An exciton in a polarizable monolayer in a magnetic field

The Rytova–Keldysh attraction with screening length r₀ = 0.5 is v = ∫₀^∞ e^(−t) dt/√(r² + 0.25t²). In excitonic units the relative motion in the continuum plane has H = −½∇² + V, with V = −v + 0.125r² for equal masses and zero pseudomomentum in a field B = 1. Enclose E, the third level with angular momentum m = 0.

Bounds are rounded outwards (lower ones down, upper ones up), and coefficients so as to lower each tangent and raise the parabola. Gaps and percentages come from the printed numbers.

Near 0, v ≈ 2 ln(0.5615/r) + 4r, and far out v ≈ 1/r − 0.25/r³. Since V ≥ −1/r, the Coulomb level with two nodes, n = 5/2, gives E ≥ −1²/(2·2.5²) = −2/25. V is convex in 1/r, so it lies above its tangent at r = 2, 1.464 − 2.885/r. Hence E ≥ 1.464 − 2.885²/(2·2.5²) ≥ 0.798. V is concave in r², so it lies below the parabola −0.481 + 0.1424r² that touches at r = 3. Its frequency is ω = √0.2848, so E ≤ −0.481 + 5ω ≤ 2.188.

Some values, each from the unrounded v:
r | r·v | V | tangent | parabola
0.08 | 0.334 | −4.18 | −34.6 | −0.480
0.3 | 0.637 | −2.11 | −8.15 | −0.468
0.7 | 0.822 | −1.11 | −2.66 | −0.411
1 | 0.881 | −0.756 | −1.42 | −0.339
2 | 0.955 | 0.0226 | 0.0215 | 0.0886
3 | 0.977 | 0.799 | 0.502 | 0.801
4 | 0.986 | 1.75 | 0.743 | 1.80
7 | 0.995 | 5.98 | 1.05 | 6.50
10 | 0.998 | 12.4 | 1.18 | 13.8

Temple's E ≥ ⟨H⟩ − variance/(ρ − ⟨H⟩) needs a floor ρ under all but three levels of m = 0. The tangent at r = 2.5, with n = 7/2, gives 2.322 − 4.823²/(2·3.5²) ≥ 1.372, which is below E. Counting nodes in a staircase below V gives ρ = 2.95.

Lehmann's and Ritz's bounds from (1 + αr)exp(−αr), with a geometric sequence of α chosen afresh in each row. The moments (uncertified) are Ritz's, and the variance is that of the mixture with the highest Temple bound. Gaps are relative to the last ⟨v⟩.
functions | first α | ratio | ⟨r⟩ | ⟨v⟩ | variance | lower | upper | gap/⟨v⟩ | seconds, given the α
3 | 1.2 | 1.2 | 2.93 | 0.700 | 0.84 | 0.8 | 2.3 | 2.7 | 0.05
4 | 0.9 | 1.2 | 2.75 | 0.716 | 0.84 | 1.1 | 2.2 | 2.0 | 0.04
5 | 1 | 1.2 | 2.99 | 0.549 | 0.32 | 1.71 | 2.04 | 0.59 | 0.2
7 | 1 | 1.2 | 2.72 | 0.574 | 0.066 | 1.892 | 1.947 | 0.098 | 0.08
10 | 0.9 | 1.2 | 2.75 | 0.559 | 0.0070 | 1.9292 | 1.9349 | 0.010 | 0.1
14 | 1 | 1.2 | 2.75 | 0.559 | 0.0022 | 1.93317 | 1.93406 | 0.0016 | 0.1
19 | 0.9 | 1.2 | 2.75 | 0.559 | 1.8e-4 | 1.93379 | 1.93394 | 2.7e-4 | 0.2

So 1.93379 ≤ E ≤ 1.93394. Half of the variance comes from r < 4.5 with three functions, and from r < 3.7 with 19. Relative to ⟨v⟩, the earlier lower bounds fall short of the best upper one by 360% (Coulomb) and 203% (tangent).

Some low levels:
m, level | tangent | parabola | lower | upper
0, 1 | −0.985 | −0.255 | −0.62883 | −0.62866
1, 1 | 0.155 | 0.4971 | 0.38366 | 0.38367
0, 2 | 0.155 | 1.093 | 0.81431 | 0.81464
2, 1 | 0.798 | 1.093 | 1.03621 | 1.03623
1, 2 | 0.798 | 1.65 | 1.49037 | 1.49054
0, 3 | 0.798 | 2.188 | 1.93379 | 1.93394
So 2p lies at least 0.43 below 2s.